Heat-bath dynamics of an Ising chain with second-neighbour coupling

Each site of an infinite chain has a spin + or −. A configuration's weight has a factor 3/2 for each pair of equal neighbours and 2/3 for each equal pair at distance 2. At rate 1 each site is redrawn given all the others. Bound the generator's gap Δ in equilibrium.

All bounds are rounded outwards (lower ones down, upper ones up), and net rates are rounded down. The percentage width comes from the printed bounds, as does the percentage after “at least”, which is rounded down.

Minus the generator is H = Σhᵢ, with projectors hᵢ = 1 − (conditional average over site i). In each context, with a dot for that site, the odds of +:− are
1:1 in ++·++ ++·−− +−·+− −+·−+ −−·++ −−·−−
9:4 in ++·+− −+·++ −+·−− −−·+−
4:9 in ++·−+ +−·++ +−·−− −−·−+
16:81 in +−·−+
81:16 in −+·+−

Path coupling gives Δ ≥ κ if a one-site difference between two copies always heals faster, by κ, than it spreads. It spreads to a neighbour at the difference of that neighbour's two flip rates. The worst contexts, one for each net rate:
context | healing rate | spreading rates at offsets −2,−1,1,2 | net
+−+−·−+−+ | 1 | 180/1261, 180/1261, 180/1261, 180/1261 | 0.429
++−+·+−+− | 1 | 5/26, 180/1261, 180/1261, 180/1261 | 0.379
++++·+−+− | 1 | 5/26, 5/26, 180/1261, 180/1261 | 32/97
++++·+++− | 1 | 5/26, 5/26, 5/26, 180/1261 | 0.280
++++·++++ | 1 | 5/26, 5/26, 5/26, 5/26 | 3/13
So Δ ≥ 3/13.

On 2 free sites (in parentheses) between fixed ones, the nonzero blocks of H are
++(++,+−,−+,−−)++ (and 9 more with this spectrum): [[26,−13,−13,0], [−13,31,0,−18], [−13,0,31,−18], [0,−8,−8,16]]/26, eigenvalues 0, 21/26, 31/26, 2
++(++,+−,−+,−−)−+ (and 3 more with this spectrum): [[2522,−1746,−776,0], [−776,2037,0,−1261], [−1746,0,3852,−2106], [0,−1261,−416,1677]]/2522, characteristic polynomial x(x − 2)(16393x² − 32786x + 15943), eigenvalues 0, 0.834, 1.17, 2
+−(++,+−,−+,−−)+− (and 1 more with this spectrum): [[1081,−208,−873,0], [−1053,2106,0,−1053], [−388,0,776,−388], [0,−208,−873,1081]]/1261, eigenvalues 0, 0.857, 1.14, 2

On 3 free sites, the slowest blocks of H are
++(+++,++−,+−+,+−−,−++,−+−,−−+,−−−)++ (and 5 more with this spectrum): [[3783,−1261,−1261,0,−1261,0,0,0], [−1261,3783,0,−1746,0,−776,0,0], [−1261,0,4753,−1746,0,0,−1746,0], [0,−776,−776,2813,0,0,0,−1261], [−1261,0,0,0,3783,−776,−1746,0], [0,−1746,0,0,−1746,5598,0,−2106], [0,0,−776,0,−776,0,2813,−1261], [0,0,0,−1261,0,−416,−1261,2938]]/2522, eigenvalues 0, 21/26, 0.825, 1.37, 47/26, …
++(+++,++−,+−+,+−−,−++,−+−,−−+,−−−)−− (and 1 more with this spectrum): [[34,−13,−8,0,−13,0,0,0], [−13,34,0,−13,0,−8,0,0], [−18,0,54,−18,0,0,−18,0], [0,−13,−8,34,0,0,0,−13], [−13,0,0,0,34,−8,−13,0], [0,−18,0,0,−18,54,0,−18], [0,0,−8,0,−13,0,34,−13], [0,0,0,−13,0,−8,−13,34]]/26, eigenvalues 0, 21/26 (×2), 18/13, 47/26 (×2), 31/13, …

A short certificate, checked exactly, is M = 0.5{h₁,h₂} + 0.5{h₂,h₃} + {h₁,h₃} + ΣᵢΣ_P aᵢ(P) Pᵢ ≥ 0, where h = ΣP, with one projector P for each context:
context | a₁, a₂, a₃ | 1 − Σa
++·++ | 0.2, 0.06, 0.17 | 0.57
++·+− | 0.2, 0.1, 0.13 | 0.57
++·−+, ++·−− | 0.2, 0.05, 0.18 | 0.57
+−·++, −+·−− | 0.18, 0.03, 0.22 | 0.57
+−·+− | 0.2, 0, 0.23 | 0.57
+−·−+, −+·+− | 0.15, 0.15, 0.13 | 0.57
+−·−− | 0.14, 0.1, 0.19 | 0.57
−+·++ | 0.15, 0.09, 0.19 | 0.57
−+·−+ | 0.2, 0.02, 0.21 | 0.57
−−·++ | 0.19, 0.04, 0.2 | 0.57
−−·+− | 0.22, 0.03, 0.18 | 0.57
−−·−+ | 0.2, 0.09, 0.14 | 0.57
−−·−− | 0.18, 0.05, 0.2 | 0.57
The anticommutators have total weight 1 at each distance up to 2, as in H², and farther terms commute and have products ≥ 0. So the translates of M add up to at most H² − 0.57H, and Δ ≥ 0.57.

The transfer matrix on ++, +−, −+, −− is [[6,6,0,0], [0,0,4,9], [9,4,0,0], [0,0,6,6]]/6. From (6x² − 2x + 5)(6x² − 10x − 5) = 0 its top eigenvalue is (5 + √55)/6, with left vector (1, 0.7129, 0.7129, 1) and right (1, 1.069, 1.069, 1). Unrounded, these give P(+++) = 0.1371, P(++−) = 0.1466, P(+−+) = 0.0697, P(+−−) = 0.1466, P(−++) = 0.1466, P(−+−) = 0.0697, P(−−+) = 0.1466, P(−−−) = 0.1371.

Upper bounds. A test function Σₓe^(ikx)uₓ gives Δ ≤ f/S, its Dirichlet form over its variance, per site. Below, [w] is 1 where the string w occurs and 0 elsewhere. For u = spin at k = π/2, f sums probability × rate × |change|² over one direction of each move that contributes: ++(−→+)++ 0.0320 × 1/2 × 4; ++(−→+)+− 0.0152 × 9/13 × 4; ++(−→+)−+ 0.0514 × 4/13 × 4; ++(−→+)−− 0.0480 × 1/2 × 4; −+(−→+)++ 0.0152 × 9/13 × 4; −+(−→+)+− 0.00723 × 81/97 × 4; −+(−→+)−+ 0.0244 × 1/2 × 4; −+(−→+)−− 0.0228 × 9/13 × 4; +−(−→+)++ 0.0514 × 4/13 × 4; +−(−→+)+− 0.0244 × 1/2 × 4; +−(−→+)−+ 0.0366 × 16/97 × 4; +−(−→+)−− 0.0342 × 4/13 × 4; −−(−→+)++ 0.0480 × 1/2 × 4; −−(−→+)+− 0.0228 × 9/13 × 4; −−(−→+)−+ 0.0342 × 4/13 × 4; −−(−→+)−− 0.0320 × 1/2 × 4. S is the Fourier sum of the covariances at all distances, and both come from unrounded values. The best few distinct bounds from each length of string, with k the best multiple of π/2 or π/3 for each u:
u | mean | covariance at distance 0, 1, … | k | S | f | Δ ≤
spin | 0 | 1.00, 0.135, −0.173 | π/2 | 1.40 | 0.887 | 0.634
[++] | 0.284 | 0.203, 0.0566, −0.0142 | π/3 | 0.3096 | 0.2650 | 0.856
[+−] | 0.216 | 0.170, −0.0468, −0.0243 | π/2 | 0.232 | 0.222 | 0.957
[+++] | 0.137 | 0.118, 0.0475, 0.0132 | π/3 | 0.165 | 0.213 | 1.30
[++−] | 0.147 | 0.125, −0.0215, −0.0215 | π/2 | 0.178 | 0.200 | 1.13
[++−−] | 0.0994 | 0.0895, −0.00988, −0.00988, −0.00988 | π/3 | 0.108 | 0.127 | 1.18
Optimizing u on 3, 4, 5, 7, 9 sites (4, 8, 16, 64, 256 parameters, 0.3 s) gives Δ ≤ 0.5892, 0.5892, 0.58906, 0.58906, 0.58906 at k = 5π/12.

Lower bounds. Let εₘ be the least nonzero level of m consecutive terms with the worst fixed boundary. Terms more than 2 apart commute, so their products are ≥ 0, and ‖h‖ ≤ 1. Squaring the block and adding its translates, as Knabe did, then gives Δ ≥ (mεₘ − 2²)/(m − 2). Gosset and Mozgunov's weights j(m + 1 − j) on the terms give (225/196)(ε₈ − 8/15) at m = 8. More flexibly, a semidefinite program makes Σᵢⱼhᵢhⱼ/(m − |i − j|) − γΣhᵢ/m + Y⊗1 − 1⊗Y ≥ 0 on the block, where Y acts on the excited states of m − 1 terms, within each class of strings that they connect. Over all translates Y cancels and only distant products are missing, so H² ≥ γH and Δ ≥ γ.
m | largest matrix | εₘ ≥ | that boundary | Knabe | Gosset–Mozgunov | unknowns in Y | γ | seconds
3 | 8 | 21/26 | ++…++ | none | none | 96 | 0.5820 | 0.05
4 | 16 | 0.7034 | ++…−− | none | none | 448 | 0.5878 | 0.1
5 | 32 | 0.7005 | ++…++ | none | none | 1920 | 0.58807 | 1
6 | 64 | 0.6638 | ++…++ | none | none | – | not run | 0.03
7 | 128 | 0.6540 | ++…−− | 0.1156 | 0.0100 | – | not run | 0.08
8 | 256 | 0.6440 | ++…−− | 0.192 | 0.127 | – | not run | 0.4

What mattered at m = 5. Each version of that inequality is limited by a worst block state (uncertified), whose products at distance 0, 1, … add up to about the best γ, in units of its energy. With Y = 0 it has 23, <1, 54, <1, 23% of its energy on successive terms (averaged over degenerate states), whereas Y forces equal shares.
version | % of its energy in the leading contexts | products by distance | γ
Y = 0 | ++·−−: 15, −−·++: 15, ++·++: 9, −−·−−: 9, the rest: 52 | 1.000, −0.016, −0.434, 0.0001, 0.0001 | 0.550
no products beyond distance 2 | ++·−−: 11, −−·++: 11, ++·++: 7, −−·−−: 7, the rest: 64 | 1.000, −0.090, −0.322 | 0.5875
full | ++·−−: 11, −−·++: 11, ++·++: 7, −−·−−: 7, the rest: 64 | 1.000, −0.091, −0.322, 0.0002, ≈0 | 0.58807

So 0.58807 ≤ Δ ≤ 0.58906, a width of 0.17% of the upper bound. The level ε₈ exceeds Δ by at least 9.3%.